Delsarte–Yudin bounds for 256 particles on the sphere S¹¹ with the image-screened repulsion 1/r − 1/√(r² + 1.44)

N = 256 classical particles lie on the unit sphere in ℝ¹², and r is the chord between two. The energy E sums 1/r − 1/√(r² + 1.44) over all 32640 pairs, and E₀ is its minimum.

Bounds are rounded outwards (lower ones down, upper ones up). Gaps come from the printed bounds.

Write 1/r − 1/√(r² + 1.44) as f(t), with t = x·y = 1 − r²/2. The zonal polynomials of S¹¹ are P₁ = t, P₂ = (12t² − 1)/11, P₃ = (14t³ − 3t)/11, P₄ = (224t⁴ − 84t² + 3)/143, P₅ = (288t⁵ − 160t³ + 15t)/143, P₆ = (384t⁶ − 288t⁴ + 48t² − 1)/143, … By the addition theorem, each structure factor S_k = 1 + (1/128) Σ_pairs P_k(t) is a sum of squares. For h = Σ c_k P_k,
E = 32768 c₀ − 128 h(1) + Σ_pairs (f − h) + 128 Σ_(k≥1) c_k S_k,
so E₀ ≥ 32768 c₀ − 128 h(1) if h ≤ f and c₁, c₂, … ≥ 0.

Where should h touch f? The uniform moments are ⟨t^j⟩ = 0, 1/12, 0, 1/56, 0, 5/896, … If S₁ to S_m vanished, a particle's 255 partners would have Σ t^j = 256⟨t^j⟩ − 1 = −1, 61/3, −1, 25/7, −1, 3/7, … up to j = m. Rule m, the Gauss or Radau quadrature for these sums, puts w partners at each root t of a polynomial. As f's derivatives are nonnegative, its Hermite interpolant there is an h ≤ f. Each has c_k ≥ 0, and proves E₀ ≥ 128 Σ w f. The last column is the rule's own 1 + Σ w P_(m+1)(t), which no real configuration can make negative. All entries are calculated from the unrounded t and w.
m | polynomial | t (w) | f(t) | lower bound | S_(m+1)
1 | 255t + 1 | −0.004 (255) | 0.1672 | 5456 | −22
2 | (t + 1)(381t − 29) | −1 (18.97), 0.076 (236.03) | 0.07125, 0.1842 | 5736 | −23
3 | 729t² + 33t − 58 | −0.306 (119.07), 0.260 (135.93) | 0.1220, 0.2369 | 5981.5 | −3.0
4 | (t + 1)(406t² − 25t − 29) | −1 (2.2), −0.238 (138.63), 0.300 (114.17) | 0.07125, 0.1301, 0.2517 | 6007.6 | −2.1
5 | 1162t³ + 462t² − 183t − 33 | −0.584 (20.23), −0.146 (140.49), 0.333 (94.28) | 0.09599, 0.1429, 0.2652 | 6018.20 | 1.4
At m = 6, the rule has a root outside (−1, 1). Rule 5 has S₇ = 2.1, S₈ = 0.76, S₉ = 0.38, S₁₀ = 1.1, S₁₁ = 1.2, and nothing negative up to k = 20, so by duality those degrees add nothing.

For an explicit h of degree 5, round the nodes to −0.6, −0.6, −0.1, −0.1, 0.3, 0.3 (doubled where h is tangent). Calculated unrounded and shown to 6 decimals, f's divided differences are
order 0: 0.094779, 0.094779, 0.150057, 0.150057, 0.251763, 0.251763
order 1: 0.074641, 0.110558, 0.162459, 0.254265, 0.394741
order 2: 0.071832, 0.103803, 0.229514, 0.351191
order 3: 0.063942, 0.139679, 0.304191
order 4: 0.084151, 0.182792
order 5: 0.109601
h = 0.094779 + 0.074641(t + 0.6) + 0.071832(t + 0.6)² + 0.063942(t + 0.6)²(t + 0.1) + 0.084151(t + 0.6)²(t + 0.1)² + 0.109601(t + 0.6)²(t + 0.1)²(t − 0.3)
= 0.16791 + 0.196234t + 0.195439t² + 0.202578t³ + 0.204712t⁴ + 0.109601t⁵
= 0.187852 + 0.246983 P₁ + 0.249522 P₂ + 0.20701 P₃ + 0.130687 P₄ + 0.05442 P₅.
Here f − h = (t + 0.6)²(t + 0.1)²(t − 0.3)² f⁽⁶⁾(ξ)/720 ≥ 0, h(1) = 1.07647 and E₀ ≥ 6017.7.

The best of 33 numerical descents has, numerically, 128 kinds of site, with t from −1 to 0.502. Its verified energy gives 6018.20 ≤ E₀ ≤ 6023.75. Random positions average 6165.8, so the correlation energy (the amount that the upper bound saves) is 142.1. Relative to the correlation energy, the gap is 400% at degree 1, 202% at 2, 30% at 3, 11% at 4 and 3.9% at 5.

Of the remaining gap of 5.55, Σ (f − h) supplies 98.1% (all shares are uncertified, and from unrounded values). Here the trial's pairs are assigned to the relaxed optimum's nearest shell in t:
r | partners, relaxed | partners, trial | share of gap
1.155 | 94.3 | 99.22 | 46.5%
1.514 | 140 | 123.2 | 17.1%
1.780 | 20.2 | 32.58 | 34.5%
The S_k supply 1.9%. Forbidding P_k at degree 5 adds the last column to the relative gap. A 0 means zero within the solvers' tolerance.
k | c_k | relaxed S_k | trial S_k | share of gap | loss
1 | 0.247 | 0 | 0 | 0% | 1600%
2 | 0.252 | 0 | 3.4×10⁻⁵ | under 0.1% | 395%
3 | 0.211 | 0 | 0 | 0% | 166%
4 | 0.134 | 0 | 0.0062 | 1.9% | 26%
5 | 0.0560 | 0 | 0 | 0% | 7.5%

No slack term can exceed the gap, so a ground state has every r ≥ 0.13 (by interval bounds on the last f − h; the trial's least is 0.998) and S₁ ≤ 5.55/(128c₁) ≤ 0.18, or |Σx| ≤ 6.8.